A particle in a wavy disc with the harmonics 1, 5 and 6

A hard wall follows (0.8ρ cos t, ρ sin t), with ρ = 1 + 0.3 cos t + 0.05 cos 5t + 0.02 cos 6t. Bound the lowest eigenvalue λ of the continuum −∇² inside.

Bounds, including those on the sums u and v, are rounded outwards (lower ones down, upper ones up). Percentages come from the printed bounds.

The area is 0.83716π, so Faber–Krahn gives λ ≥ 6.908. In polar coordinates, these two sums solve −∇²ψ = k²ψ exactly, for k = 2.66 and 2.72:

u = J₀(2.66r) + 0.81 J₁(2.66r) cos θ − 0.31 J₂(2.66r) cos 2θ + 0.15 J₃(2.66r) cos 3θ − 0.75 J₄(2.66r) cos 4θ + 5 J₅(2.66r) cos 5θ − 5.1 J₆(2.66r) cos 6θ
v = J₀(2.72r) + 0.82 J₁(2.72r) cos θ − 0.28 J₂(2.72r) cos 2θ + 0.23 J₃(2.72r) cos 3θ − 0.78 J₄(2.72r) cos 4θ + 4.3 J₅(2.72r) cos 5θ − 4.1 J₆(2.72r) cos 6θ

Along the part of the wall that symmetry doesn't repeat, with each term rounded to four decimals and left out if that gives zero:

t | r, θ | u on the wall | v on the wall
0° | 1.096, 0.0° | −0.2300 + 0.2997 − 0.1500 + 0.0441 − 0.0907 + 0.1906 − 0.0499 = 0.0138 | −0.2536 + 0.2838 − 0.1360 + 0.0703 − 0.1010 + 0.1802 − 0.0452 = −0.0015
15° | 1.062, 18.5° | −0.1947 + 0.3085 − 0.1186 + 0.0235 − 0.0226 − 0.0075 + 0.0151 = 0.0037 | −0.2196 + 0.2953 − 0.1079 + 0.0376 − 0.0251 − 0.0071 + 0.0137 = −0.0131
30° | 1.022, 35.8° | −0.1509 + 0.2861 − 0.0460 − 0.0116 + 0.0584 − 0.1412 + 0.0281 = 0.0229 | −0.1770 + 0.2767 − 0.0420 − 0.0186 + 0.0652 − 0.1338 + 0.0255 = −0.0040
45° | 1.066, 51.3° | −0.1990 + 0.2015 + 0.0327 − 0.0376 + 0.0751 − 0.0389 − 0.0264 = 0.0074 | −0.2237 + 0.1926 + 0.0297 − 0.0601 + 0.0838 − 0.0368 − 0.0239 = −0.0384
60° | 1.140, 65.2° | −0.2708 + 0.1110 + 0.0978 − 0.0455 + 0.0163 + 0.1867 − 0.0526 = 0.0429 | −0.2923 + 0.1034 + 0.0883 − 0.0723 + 0.0181 + 0.1762 − 0.0476 = −0.0262
75° | 1.112, 77.9° | −0.2457 + 0.0602 + 0.1372 − 0.0268 − 0.0630 + 0.1766 + 0.0161 = 0.0546 | −0.2685 + 0.0566 + 0.1242 − 0.0427 − 0.0701 + 0.1668 + 0.0146 = −0.0191
90° | 0.980, 90.0° | −0.1000 + 0.1425 − 0.0636 + 0.0271 = 0.0060 | −0.1271 + 0.1305 − 0.0711 + 0.0247 = −0.0430
105° | 0.863, 102.1° | 0.0573 − 0.0918 + 0.1169 + 0.0159 − 0.0276 − 0.0579 + 0.0040 = 0.0168 | 0.0295 − 0.0912 + 0.1079 + 0.0257 − 0.0309 − 0.0551 + 0.0037 = −0.0104
120° | 0.806, 114.8° | 0.1416 − 0.1913 + 0.0771 + 0.0221 + 0.0052 − 0.0403 − 0.0078 = 0.0066 | 0.1145 − 0.1915 + 0.0715 + 0.0357 + 0.0058 − 0.0384 − 0.0071 = −0.0095
135° | 0.745, 128.7° | 0.2337 − 0.2924 + 0.0237 + 0.0170 + 0.0223 + 0.0078 − 0.0036 = 0.0085 | 0.2080 − 0.2944 + 0.0221 + 0.0276 + 0.0252 + 0.0074 − 0.0033 = −0.0074
150° | 0.652, 144.2° | 0.3776 − 0.3807 − 0.0284 + 0.0040 + 0.0122 + 0.0180 + 0.0022 = 0.0049 | 0.3549 − 0.3863 − 0.0265 + 0.0066 + 0.0138 + 0.0172 + 0.0020 = −0.0183
165° | 0.568, 161.5° | 0.5054 − 0.4297 − 0.0581 − 0.0053 − 0.0025 + 0.0004 + 0.0004 = 0.0106 | 0.4862 − 0.4385 − 0.0544 − 0.0086 − 0.0028 + 0.0004 + 0.0004 = −0.0173
180° | 0.536, 180.0° | 0.5528 − 0.4426 − 0.0662 − 0.0080 − 0.0073 − 0.0070 − 0.0009 = 0.0208 | 0.5352 − 0.4524 − 0.0621 − 0.0130 − 0.0082 − 0.0067 − 0.0008 = −0.0080

A fine grid with a bound on the second derivative proves u ≥ 0.0036 and v ≤ −0.0014 on the whole wall. As v(0) = 1, a nodal domain of v lies inside, so λ ≤ 2.72² = 7.3984. If u were negative somewhere inside, that nodal domain would have the level 2.66², and so by Faber–Krahn an area of at least 0.8173π. For r ≤ 0.15, |Jₘ(x)| ≤ (x/2)ᵐ/m! gives u ≥ J₀(0.399) − 0.169 > 0. The remaining area 0.81466π is too small. So u is positive, and by Barta λ ≥ 2.66² = 7.0756. Linear programs for the coefficients, which must leave a margin for the gaps in the grid, give:

highest order | lower | upper | gap/upper | time
0 | 4.40 | none found | – | 0.1 s
1 | 5.48 | 8.42 | 35% | 0.4 s
2 | 6.46 | 7.91 | 18% | 0.4 s
4 | 6.56 | 7.79 | 16% | 0.6 s
7 | 7.12 | 7.33 | 2.9% | 0.8 s
11 | 7.195 | 7.258 | 0.87% | 1.1 s
17 | 7.215 | 7.237 | 0.30% | 1.6 s

The best lower bound, 7.215, beats Faber–Krahn by 4.4%.